The order of the low levels of HeH₃³⁺ (line with spacings R, 2R and R, R = 1.5 bohr)

Two electrons move in the continuum around fixed nuclei: He, H(1), H(2) and H(3) lie on a line in that order, with spacings R, 2R and R, where R = 1.5. In atomic units Ĥ = h₁ + h₂ + 1/r₁₂, with h = −∇²/2 − 2/r_He − 1/r_H(1) − 1/r_H(2) − 1/r_H(3). Energies omit the nuclear repulsion, 1/1.5 + 2/1.5 + 1/3 + 1/4.5 + 2/4.5 + 2/6 ≈ 3.333. The point group is C∞v, of whose rotations about the z axis only multiples of 45° are used to sort the states. Levels are numbered 1¹Σ⁺, 2¹Σ⁺, … in each sector. How much of their order can be proved?

Bounds are rounded outwards (lower ones down, upper ones up). Gaps come from the printed numbers.

The states of h below −0.63 are counted by the eigenvalues above 1 of its Birman–Schwinger kernel. Expanding that in 2024 Sturmians, with a bound on the rest, shows that eigenvalue number 25 is at most 0.972, so there are only 24: 10×σ + 5×π + 2×δ. Gaussian orbitals |i⟩ approximate those, and 3×π + 4×σ more allow for correlation. Bounds on their residuals prove h ≥ Σ eᵢ|i⟩⟨i| − 0.63(1 − P), where P projects on all 34. These are the main ones used below, with their radius about the centre of charge, their mean inverse distance from each kind of centre (which shows where they sit) and their e:

orbital | √⟨r²⟩ | ⟨1/r_He⟩ | ⟨1/r_H(1)⟩ | ⟨1/r_H(2)⟩ | ⟨1/r_H(3)⟩ | e
1σ | 2.39 | 1.93 | 0.77 | 0.23 | 0.17 | −3.1001
2σ | 2.22 | 0.47 | 0.72 | 0.73 | 0.50 | −1.9921
3σ | 2.54 | 0.51 | 0.75 | 0.71 | 0.61 | −1.8629
1π | 2.67 | 0.57 | 0.55 | 0.26 | 0.19 | −1.3868
4σ | 3.2 | 0.31 | 0.43 | 0.57 | 0.72 | −1.3028
5σ | 3.7 | 0.52 | 0.38 | 0.28 | 0.24 | −1.1685
2π | 3.2 | 0.29 | 0.33 | 0.44 | 0.36 | −1.1002
6σ | 4.0 | 0.32 | 0.33 | 0.36 | 0.26 | −0.9609

Without repulsion a configuration has its bare energy, the sum of its e. A state with an electron outside P is only known to lie above −3.1001 − 0.63 = −3.7301, a ceiling on every bound from these orbitals. Bazley's projection restores part of the repulsion: by Cauchy–Schwarz, 1/r₁₂ is at least the operator that is (Q r₁₂ Q)⁻¹ on a set Q of configurations and 0 elsewhere, so that replacement lowers every level. Here Q holds all 1156 products, and the true Ĥ in the same space gives upper bounds (120 s). Each gap is relative to the level's distance below the one-electron ion at −3.099.

level | leading configuration (uncertified) | its bare energy | lower | upper | gap
1¹Σ⁺ | (1σ)² 90% | −3.1001 − 3.1001 = −6.2002 | −5.210 | −5.137 | 3.6%
1³Σ⁺ | 1σ 2σ 68% | −3.1001 − 1.9921 = −5.0922 | −4.830 | −4.825 | 0.29%
2¹Σ⁺ | 1σ 2σ 59% | −3.1001 − 1.9921 = −5.0922 | −4.824 | −4.819 | 0.29%
2³Σ⁺ | 1σ 3σ 63% | −3.1001 − 1.8629 = −4.9630 | −4.508 | −4.496 | 0.86%
3¹Σ⁺ | 1σ 3σ 39% | −3.1001 − 1.8629 = −4.9630 | −4.383 | −4.345 | 3.0%
3³Σ⁺ | 1σ 4σ 84% | −3.1001 − 1.3028 = −4.4029 | −4.133 | −4.124 | 0.88%
4¹Σ⁺ | 1σ 4σ 60% | −3.1001 − 1.3028 = −4.4029 | −4.089 | −4.061 | 2.9%
1³Π | 1σ 1π 68% | −3.1001 − 1.3868 = −4.4869 | −4.061 | −4.054 | 0.73%
1¹Π | 1σ 1π 52% | −3.1001 − 1.3868 = −4.4869 | −4.045 | −4.037 | 0.85%
2³Π | 1σ 2π 59% | −3.1001 − 1.1002 = −4.2003 | −3.920 | −3.911 | 1.1%
4³Σ⁺ | 1σ 5σ 66% | −3.1001 − 1.1685 = −4.2686 | −3.908 | −3.900 | 1.0%
2¹Π | 1σ 2π 41% | −3.1001 − 1.1002 = −4.2003 | −3.897 | −3.880 | 2.2%
5¹Σ⁺ | 1σ 5σ 47% | −3.1001 − 1.1685 = −4.2686 | −3.890 | −3.877 | 1.7%
5³Σ⁺ | 1σ 6σ 53% | −3.1001 − 0.9609 = −4.0610 | −3.804 | −3.794 | 1.4%

The same calculation puts every other level at −3.779 or above, so exactly 5·1 + 2·2 + 5·3 + 2·6 = 36 states lie lower, counting each level's spin and spatial degeneracy. The proved order is 1¹Σ⁺ < 1³Σ⁺ < 2¹Σ⁺ < 2³Σ⁺ < 3¹Σ⁺ < 3³Σ⁺ < {4¹Σ⁺, 1³Π} < 1¹Π < 2³Π < 4³Σ⁺ < {2¹Π, 5¹Σ⁺} < 5³Σ⁺, with overlapping enclosures in braces. Repulsion puts 4¹Σ⁺ below 1¹Π, although 1σ 4σ starts 0.0840 above 1σ 1π.

Separate Temple–Lehmann bounds with correlated Gaussians narrow 1¹Σ⁺ to [−5.1452730, −5.1452258], 1³Σ⁺ to [−4.826242, −4.826097], 2¹Σ⁺ to [−4.82009, −4.81968] and 1³Π to [−4.05714, −4.05567]. That sharpens the order to 1¹Σ⁺ < 1³Σ⁺ < 2¹Σ⁺ < 2³Σ⁺ < 3¹Σ⁺ < 3³Σ⁺ < 4¹Σ⁺ < 1³Π < 1¹Π < 2³Π < 4³Σ⁺ < {2¹Π, 5¹Σ⁺} < 5³Σ⁺.

Where one configuration makes up at least half of both a triplet and a singlet of the same symmetry, the best of these enclosures test Hund's rule. The means are those of the pure configuration in each spin:

configuration | levels | ⟨r₁₂⟩ | ⟨1/r₁₂⟩ | singlet − triplet | lower level
1σ 2σ | 1³Σ⁺, 2¹Σ⁺ | 3.42, 3.27 | 0.379, 0.489 | [0.006007, 0.006562] | triplet
1σ 4σ | 3³Σ⁺, 4¹Σ⁺ | 4.46, 4.42 | 0.294, 0.333 | [0.035, 0.072] | triplet
1σ 1π | 1³Π, 1¹Π | 2.35, 2.19 | 0.509, 0.602 | [0.01067, 0.02014] | triplet